Quantum Max Cut on a graph with 7 vertices and 16 edges

On 7 qubits, hᵢⱼ = (1 − SWAPᵢⱼ)/2 projects on a singlet. Bound the top eigenvalue λ of Σ hᵢⱼ over the 16 edges 1–2, 1–4, 1–5, 2–3, 2–4, 2–5, 2–6, 2–7, 3–4, 3–5, 4–5, 4–6, 4–7, 5–6, 5–7, 6–7.

Bounds are rounded outwards (lower ones down, upper ones up). Percentages come from the printed bounds, and the share of λ that the matching achieves is rounded down.

Any state's score bounds λ from below. A maximum cut, {1,3,6,7} | {2,4,5}, misses 2–4, 2–5, 4–5, 6–7, and scores 12/2 as a product state. Singlets on the matching 2–7, 3–5, 4–6 leave 1/4 on the other edges, and score 3 + 13/4 = 6.25.

From above, a star of d edges has Σh ≤ (d+1)/2, so the positive parts of 2⟨h⟩ − 1 form a fractional matching. Its dual, yᵢ + yⱼ ≥ 1 with y = 1/2 on every vertex, gives λ ≤ (16 + 3.5)/2 = 9.75.

Squares of Hermitian operators are nonnegative, and expand by h² = h and {hᵢⱼ, hᵢₖ} = (hᵢⱼ + hᵢₖ − hⱼₖ)/2. Images are under the 24 symmetries generated by (4 5), (1 3), (6 7) and (2 4).
  (2 − (h₁₂ + h₁₄ + h₁₅))² = 4 − 2(h₁₂ + h₁₄ + h₁₅) − 0.5(h₂₄ + h₂₅ + h₄₅), weight 3, 2 images
  (5 − 2(h₁₂ + h₂₃ + h₂₆ + h₂₇) − 3(h₂₄ + h₂₅))² ≤ 25 − 4(h₁₂ + h₂₃ + h₂₆ + h₂₇) − 4.5(h₂₄ + h₂₅ + h₄₅) − 3(h₁₄ + h₁₅ + h₃₄ + h₃₅ + h₄₆ + h₄₇ + h₅₆ + h₅₇) − 2h₆₇ (non-edges dropped), weight 3, 3 images
  (3 − 2(h₂₆ + h₂₇ + h₆₇))² = 9 − 6(h₂₆ + h₂₇ + h₆₇), weight 1, 3 images
The weighted sum is ≥ 0, with constant 2×3×4 + 3×3×25 + 3×9 = 276. Dropping non-edges, each coefficient of −h should reach 36:
  1–2, 1–4, 1–5, 2–3, 3–4, 3–5: 3×2 + 3×4 + 2×3×3 = 36
  2–4, 2–5, 4–5: 2×3×0.5 + 3×3×4.5 = 43.5
  2–6, 2–7, 4–6, 4–7, 5–6, 5–7: 3×4 + 2×3×3 + 6 = 36
  6–7: 3×3×2 + 3×6 = 36
So λ ≤ 276/36 < 7.6667.

Diagonalization certifies 7.49999 ≤ λ ≤ 7.50001. Measured from the lower end, the stars are 30% off and these squares 2.2%. At level k of a hierarchy, a semidefinite program finds the best sum of squares of degree-k polynomials in Paulis or swaps:
  Pauli level 1 (6 moments): λ ≤ 10.0001, 33% off
  swap level 1 (20 moments): λ ≤ 7.50001, <0.001% off
  Pauli level 2 (20 moments): λ ≤ 7.50001, <0.001% off
  swap level 2 (31 moments, 0.2 s): λ ≤ 7.50001, <0.001% off

Total spin 7/2 scores 0. For each lower total spin S, the top eigenvalue, and its bound from swap level 1 with ⟨hS²⟩ = S(S+1)⟨h⟩ imposed:
  S = 5/2, irrep [6,1], dimension 7 − 1 = 6: 3.5; bound 3.501
  S = 3/2, irrep [5,2], dimension 21 − 7 = 14: 6; bound 6.001
  S = 1/2, irrep [4,3], dimension 35 − 21 = 14: 7.5; bound 7.501
Only S = 1/2 has a bound reaching λ.

By the printed squares alone, the matching achieves 6.25/7.6667 ≥ 81.5% of λ.